Finite-size gap criteria for a qutrit chain with a matrix-product ground state

On an infinite chain with the states |0⟩, |1⟩, |2⟩, Ω has amplitudes ⋯A(s₁)A(s₂)⋯, where
A(0) = [[1,1], [1,−1]]
A(1) = [[2,−1], [−2,−1]]
A(2) = [[1,1], [−2,−1]]
In H = Σhᵢ, each h projects 2 adjacent sites on the kernel of their density matrix in Ω. Bound the bulk gap Δ.

All bounds are rounded outwards (lower ones down, upper ones up). The percentage width comes from the printed bounds, as does the percentage after “at least”, which is rounded down.

The entries of A(s₁)A(s₂) give the 2-site states that occur in Ω:
(1,1): 2|00⟩ − |02⟩ + |10⟩ + 6|11⟩ + 4|12⟩ + 2|20⟩ − |22⟩
(1,2): −2|01⟩ + 3|10⟩ − |11⟩ + 3|12⟩ − 2|21⟩
(2,1): 4|01⟩ + 3|02⟩ − 3|10⟩ − 2|11⟩ − 3|20⟩ − 2|21⟩
(2,2): 2|00⟩ + 2|02⟩ − |10⟩ + 3|11⟩ − |12⟩ − |20⟩ + 3|21⟩ − |22⟩
They span 4 of 9 dimensions. Products of length 2 span all 2×2 matrices and 3 sites have exactly 4 zero-energy states. So on any longer stretch those differ only by their end indices, and Ω is the infinite chain's only one. The range of h is the orthogonal complement, spanned by these vectors:
|02⟩ + |20⟩ + |22⟩
|00⟩ − |02⟩ − |20⟩ + |22⟩
3|00⟩ + 2|01⟩ + 3|10⟩ − 3|12⟩ + |20⟩ − 2|21⟩ − |22⟩
|00⟩ + 2|01⟩ − |02⟩ − 3|11⟩ + 3|12⟩ + |20⟩ + 4|21⟩ − |22⟩
4|00⟩ − 3|01⟩ − |02⟩ − 5|10⟩ − 3|11⟩ + 2|12⟩ + 2|20⟩ − 2|22⟩

H² is H plus anticommutators, and only those of overlapping terms can be negative. Projectors obey {h₁,h₂} ≥ −c(h₁ + h₂), where c² is the largest eigenvalue x < 1 of h₁h₂. Its distinct blocks with such an x above 0:
On the 27 states connected to |000⟩ h₁ and h₂ have ranks 15 and 15; x = 0.264
So c ≤ 0.514: H² ≥ (1 − 2c)H has coefficient −0.028 and fails.

Finite-size criteria. Let εₘ be the least nonzero level of m consecutive terms. Here ε₅ ≥ 0.2411, so for weights wⱼ the translates of (Σwⱼhⱼ)² sum to at least ε₅(Σwⱼ)²H/5, by Cauchy–Schwarz. That sum counts the products of terms n apart with weight qₙ = Σwⱼwⱼ₊ₙ. Compared with q₁H², it lacks only products of commuting terms, which are ≥ 0, and h² = h bounds its excess.
Knabe's flat weights: w = (1, 1, 1, 1, 1), q = (5, 4, 3, 2, 1), so 4H² + H ≥ (5²/5)·0.2411H, and Δ ≥ 0.0513.
Gosset and Mozgunov's j(m + 1 − j): w = (5, 8, 9, 8, 5), q = (259, 224, 154, 80, 25), so 224H² + 35H ≥ (35²/5)·0.2411H, and Δ ≥ 0.107.

The transfer map E(X) = ΣA(s)XA(s)ᵀ is [[6,0,0,3], [−5,−4,1,−1], [−5,1,−4,−1], [9,3,3,3]] on X₁₁,X₁₂,X₂₁,X₂₂. From (x + 5)(x − 9)(x² + 3x − 3) = 0 its top eigenvalue is λ = 9, with left eigenvector L = [[26,3], [3,12]] and right R = [[2,−1], [−1,2]]. The next in modulus is −5, so the correlation length is 1.70.

One site has density matrix [[124,8,7], [8,400,71], [7,71,106]]/630. A single mode Σₓe^(ikx)(Oₓ − ⟨O⟩)Ω is orthogonal to Ω, so Δ is at most its energy f/S, where f and S are the Fourier sums over all x of ⟨O₀†HOₓ⟩ and of the connected Cₓ = ⟨O₀†Oₓ⟩. Cₓ and S come from unrounded values:
O | ⟨O⟩ | C₀, C₁, C₂ | f | k | S | Δ ≤
|0⟩⟨0| | 62/315 | 0.158, 0.0106, 0.000923 | 0.241 − 0.0231 cos k | 0 | 0.181 | 1.21
|0⟩⟨1| | 4/315 | 0.635, −0.0915, 0.0524 | 0.6643 + 0.2036 cos k | π | 1.066 | 0.433
|0⟩⟨2| | 1/90 | 0.168, −0.0391, 0.00109 | 0.211 − 0.0941 cos k | π | 0.259 | 1.18
|1⟩⟨0| | 4/315 | 0.197, −0.0915, 0.0524 | 0.154 − 0.0231 cos k | π | 0.628 | 0.283
|1⟩⟨1| | 40/63 | 920/3969, 124/6615, 0.00950 | 0.303 + 0.0288 cos k | 0 | 808/2835 | 1.17
|1⟩⟨2| | 71/630 | 0.156, −0.0480, 0.0198 | 0.153 − 0.0214 cos k | π | 0.310 | 0.563
|2⟩⟨0| | 1/90 | 0.197, −0.0391, 0.00109 | 0.2435 − 0.1096 cos k | 0 | 0.1173 | 1.15
|2⟩⟨1| | 71/630 | 0.622, −0.0480, 0.0198 | 0.704 + 0.191 cos k | π | 0.776 | 0.662
|2⟩⟨2| | 53/315 | 0.140, −0.0160, 0.00818 | 0.1705 − 0.03547 cos k | π | 0.1997 | 1.04
Optimizing a plane wave of one tensor B that replaces the A's on 1, 2, 3, 4, 5 sites (8, 24, 72, 216, 648 parameters, 2 s) gives Δ ≤ 0.1397, 0.1378, 0.1377, 0.1377, 0.1377 at k = π.

The lower bounds from each length follow. A semidefinite program also finds a γ for which H² − γH splits into positive m-term pieces and positive distant products, so Δ ≥ γ.
m | largest matrix | εₘ ≥ | Knabe | Gosset–Mozgunov | unknowns in the program | γ | seconds
2 | 27 | 0.4864 | none | none | 15 | 0.0302 | 0.02
3 | 81 | 0.3580 | 0.037 | 0.0805 | 276 | 0.127 | 0.1
4 | 243 | 0.2835 | 0.0446 | 0.0994 | 3003 | 0.1356 | 8
5 | 729 | 0.2411 | 0.0513 | 0.107 | – | not run | 0.4

So 0.1356 ≤ Δ ≤ 0.1377, a width of 1.5% of the upper bound. The level ε₅ exceeds Δ by at least 75%.

Multiplying A(1) by t and rebuilding h gives these brackets, from γ on 3 terms and B on 4 sites:
t | correlation length | Δ
1/3 | 2.55 | 0.0513 to 0.0646
1/2 | 1.21 | 0.215 to 0.241
1 | 1.70 | 0.127 to 0.138
2 | 2.08 | 0.0662 to 0.0775
3 | 2.07 | 0.0455 to 0.0617